The 6gσ level of ArH¹⁸⁺ at R = 1.2 bohr

An electron in ℝ³ has H = −½Δ − 18/r_A − 1/r_B in atomic units, with A and B fixed 1.2 apart. In ξ = (r_A+r_B)/1.2 and η = (r_B−r_A)/1.2, 6gσ has axial angular momentum m = 0, one node in ξ and 4 nodes in η. We enclose the 6gσ eigenvalue E.

Bounds are rounded outwards (lower ones down, upper ones up). Gaps and percentages come from the printed numbers, unless stated otherwise.

At R = 0 the level is the 6g state of charge 19, at −361/72. 2sσ, 3pσ, 4dσ, 5fσ and 6gσ never cross, so at large R they end at −81/2 (n = 2 on A), −18 (n = 3 on A), −81/8 (n = 4 on A), −162/25 (n = 5 on A) and −9/2 (n = 6 on A), 6gσ with parabolic numbers n₁ = 1, n₂ = 4.

With E = −(25/18)p², 2r_Ar_B(H−E) splits into
X = −∂(ξ²−1)∂ + p²(ξ²−1) − 22.8ξ on ξ > 1 and Y = −∂(1−η²)∂ + p²(1−η²) − 20.4η on |η| < 1.
Let α be X's second eigenvalue, and β Y's fifth. Both grow with p, and they cancel at the p of 6gσ. So any p and λ with α ≥ λ ≥ −β prove E ≥ −(25/18)p², and the reverse inequalities prove the reverse.

For a lower bound take p = 1.94 and λ = −24.65, and put ν = 22.8/2p = 570/97 and x = 3.88(ξ−1). Expand in Laguerre functions, f = e^(−x/2) Σ cₖLₖ(x). X is the diagonal 7.76(k+1/2) − ν(ν−1) − 22.8, plus D†D with D = x d/dx + x/2 − 473/97. D†D is a sum of squares that link neighbouring k. Dropping the squares that reach k ≥ 5 can only lower X + 24.65. It leaves a diagonal tail ≥ 15.8 and this form, exact in the proof and rounded here:
−22.92c₀² − 15.16c₁² − 7.404c₂² + 0.3555c₃² + 8.116c₄² + (4.876c₀ + c₁)² + (3.876c₁ + 2c₂)² + (2.876c₂ + 3c₃)² + (1.876c₃ + 4c₄)².
Gaussian elimination, here and below on the exact form, gives the pivots 0.854 (c₀), −27.0 (c₁), 7.10 (c₂), 2.38 (c₃), 0.469 (c₄). Each negative one counts an eigenvalue under λ, and with one negative pivot, α ≥ −24.65.

On series Σ (2l+1)uₗPₗ(η) of Legendre polynomials, Y − 24.65 has the form Σ [(2l+1)(l²+l−45.05)uₗ² + 20.4(l+1)(uₗ−uₗ₊₁)² + 3.7636(l+1)(l+2)(uₗ−uₗ₊₂)²/(2l+3)]. Dropping the squares that reach l ≥ 10 leaves a tail ≥ 64.95 and this symmetric 10×10 band matrix:
l | diagonal | to l+1 | to l+2 | pivot
0 | −22.14 | −20.4 | −2.509 | −22.1
1 | −63.43 | −40.8 | −4.516 | −44.6
2 | −84.29 | −61.2 | −6.452 | −50.8
3 | −75.67 | −81.6 | −8.364 | −10.6
4 | −25.13 | −102 | −10.26 | 497
5 | 79.37 | −122.4 | −12.16 | 82.2
6 | 249.9 | −142.8 | −14.05 | 64.7
7 | 498.3 | −163.2 | −15.94 | 95.9
8 | 819.0 | −183.6 | – | 407
9 | 1054 | – | – | 936
With 4 negative pivots, β ≥ 24.65 and E ≥ −(25/18)(1.94)² ≥ −5.228.

For an upper bound keep every square, but set the coefficients with k ≥ 5 or l ≥ 10 to zero, which can only raise α and β. At p = 1.93, λ = −24.8 and ν = 1140/193, X + 24.8 gives
−23.12c₀² − 15.40c₁² − 7.683c₂² + 0.03721c₃² + 7.757c₄² + (4.907c₀ + c₁)² + (3.907c₁ + 2c₂)² + (2.907c₂ + 3c₃)² + (1.907c₃ + 4c₄)² + (0.9067c₄)²,
with pivots 0.953 (c₀), −24.4 (c₁), 7.27 (c₂), 2.21 (c₃), −1.73 (c₄), so α < −24.8. Y − 24.8 gives Σ [(2l+1)(l²+l−45.2)uₗ² + 20.4(l+1)(uₗ−uₗ₊₁)² + 3.7249(l+1)(l+2)(uₗ−uₗ₊₂)²/(2l+3)]:
l | diagonal | to l+1 | to l+2 | pivot
0 | −22.32 | −20.4 | −2.483 | −22.3
1 | −63.93 | −40.8 | −4.470 | −45.3
2 | −85.13 | −61.2 | −6.386 | −52.1
3 | −76.85 | −81.6 | −8.278 | −13.1
4 | −26.66 | −102 | −10.16 | 397
5 | 77.51 | −122.4 | −12.03 | 75.1
6 | 247.7 | −142.8 | −13.91 | 43.3
7 | 495.8 | −163.2 | −15.78 | −117
8 | 834.0 | −183.6 | – | 1226
9 | 1274 | – | – | 1257
With 5 negative pivots, β < 24.8 and E < −5.173.

Keeping N Laguerre and L Legendre terms, and tuning p, gives these bounds on E. The spreads are the distances between the two bounds on α, and on β, at the true p.
N | L | α spread | β spread | lower | upper | gap/(−E) | time
0 | 0 | – | – | −28.3 | none | – | 6 ms
3 | 6 | 2 | 5 | −6.58 | −3.79 | 54% | 8 ms
4 | 8 | 0.5 | 0.4 | −5.35 | −5.10 | 4.8% | 9 ms
5 | 10 | 0.01 | 0.002 | −5.2132 | −5.2098 | 0.065% | 8 ms
6 | 12 | 2×10⁻⁶ | 2×10⁻⁶ | −5.2116150 | −5.2116139 | 2.1×10⁻⁵% | 9 ms
8 | 14 | 9×10⁻¹⁰ | 5×10⁻¹⁰ | −5.21161426900 | −5.21161426862 | 7.3×10⁻⁹% | 9 ms
The first row, with no squares, solves 6p + 11.4/p − 129.96/p² = 23.2. With long cuts but one whole group of squares omitted, the bound is −17.5 without 20.4(1−η) (236% too low), −8.18 without D†D (57% too low) and −5.72 without p²(1−η²) (9.8% too low).

Uncertified, the eigenfunctions of X and Y for 6gσ have ⟨ξ⟩ = 2.129, ⟨ξ²⟩ = 5.948, ⟨η⟩ = −0.314 and ⟨η²⟩ = 0.573. So ⟨1/r_A⟩ = (5/3)(2.129 − 0.314)/(5.948 − 0.573) = 0.563, ⟨1/r_B⟩ = (5/3)(2.129 + 0.314)/(5.948 − 0.573) = 0.758. Their unrounded values give ⟨−½Δ⟩ = 5.68 and, by the virial theorem, dE/dR = −0.39.

Stretching ArH¹⁸⁺ in 6gσ, cuts that reach a gap of 0.01% before rounding give:
R | p | N | L | E
0.6 | 0.95 | 6 | 9 | [−5.0489, −5.0488]
1.2 | 1.9 | 6 | 10 | [−5.2121, −5.2115]
2 | 3.2 | 5 | 12 | [−5.2457, −5.2451]
3 | 4.7 | 5 | 14 | [−4.9865, −4.9860]
5 | 7.7 | 5 | 18 | [−4.7624, −4.7623]
10 | 15 | 4 | 24 | [−4.6159, −4.6157]
At R = 2 the level is below both its limits, so neither −361/72 nor −9/2 bounds it from below.